Casimir bounds for Cr₆ as a Möbius ladder with 3 rungs

All 6 sites are Cr³⁺ (s = 3/2). H = Σ J Sᵢ·Sⱼ over 9 bonds (model values, cm⁻¹):
J = 16 on 1–4, 2–5, 3–6
J = 4 on 1–2, 1–6, 2–3, 3–4, 4–5, 5–6
Bound E₀, the lowest of its 4096 energies, by splitting H into solvable pieces.

Bounds are rounded outwards (lower ones down, upper ones up). Gaps, the slack and its shares come from the printed numbers.

If H is a sum of pieces, E₀ is at least the sum of their lowest eigenvalues. S(A) sums the spins on the sites A, so S(A)² = Σ s(s+1) + 2Σ Sᵢ·Sⱼ. Two such spins of sizes a and b, coupled to c (written a ⊗ b → c), have S(A)·S(B) = [c(c+1) − a(a+1) − b(b+1)]/2. Images are under the 12 symmetries generated by (2 6)(3 5) and (1 2 3 4 5 6).

Minimizing each bond, E₀ ≥ −6×4×(3/2)×(3/2 + 1) − 3×16×(3/2)×(3/2 + 1) = −270. That would need S₁·S(2,4,6) = −3×3.75 = −11.25, below its minimum −8.25.

A star is a site with some of its neighbours. A linear program shares the couplings among stars:
  2 S₁·S(2,4) ≥ −2×(3/2)×(3 + 1) = −12 [12 images]
  8 S₁·S₄ ≥ −8×(3/2)×(3/2 + 1) = −30; likewise S₂·S₅ and S₃·S₆
Pairs in several pieces get their full J: 2×2 = 4 on 1–2; 8 + 4×2 = 16 on 1–4 (and pairs equivalent by symmetry). So E₀ ≥ −12×12 − 3×30 = −234. Bicliques such as S(1,3,5)·S(2,4,6) gain nothing.

Any state's mean energy bounds E₀ from above. A collinear state with 2, 4, 6 down satisfies every bond and gives −3×36 − 6×9 = −162. In a coupled state Sᵢ acts as gᵢS(A) (projection theorem), with g = 1 at first. Joining A to B adds the energy K times the product S(A)·S(B), where K = Σ J gᵢgⱼ over the bonds between them:
  Align S(1,3,5) to 9/2: g = 1/3.
  Align S(2,4,6) to 9/2: g = 1/3.
  S(1,3,5) with S(2,4,6), 9/2 ⊗ 9/2 → 0: product (0 − 24.75 − 24.75)/2 = −24.75, K = 6×4×(1/3)×(1/3) + 3×16×(1/3)×(1/3) = 8, energy −198.
So E₀ ≤ −198, with S = 0.

method | certified E₀ | relative gap to −210.82
9 bonds | ≥ −270.00 | 28%
+ 24 stars | ≥ −234.00 | 11%
+ 16 bicliques | ≥ −234.00 | 11%
+ mixtures of S(A)², S(B)², S(A)·S(B) (<0.1 s) | ≥ −234.00 | 11%
SDP, ⟨O†O⟩ ≥ 0 for O linear in the spins (3 moments, <0.1 s) | ≥ −270.01 | 28%
SDP, O quadratic (20 moments, <0.1 s) | ≥ −211.78 | 0.46%
collinear | ≤ −162.00 | 23%
coupled | ≤ −198.00 | 6.1%
diagonalization (blocks ≤ 120, <0.1 s) | −210.83 to −210.82 | 0

Uncertified ⟨Sᵢ·Sⱼ⟩, averaged over images, in the ground state (coupled state in brackets): −2.13 (−2.75) on 1–2, −3.33 (−2.75) on 1–4. The last split's slack, −210.82 + 234 = 23.18, divides among its pieces by how far their means in that state (from unrounded correlations) exceed their minima:
piece | mean | minimum | share with images
2 S₁·S(2,4) | −10.92 | −12 | 56%
8 S₁·S₄ | −26.6 | −30 | 44%

Diagonalization finds S = 0 for the ground state. It puts other total spins, led by 1, above −201.93, so at least 8.89 cm⁻¹ higher.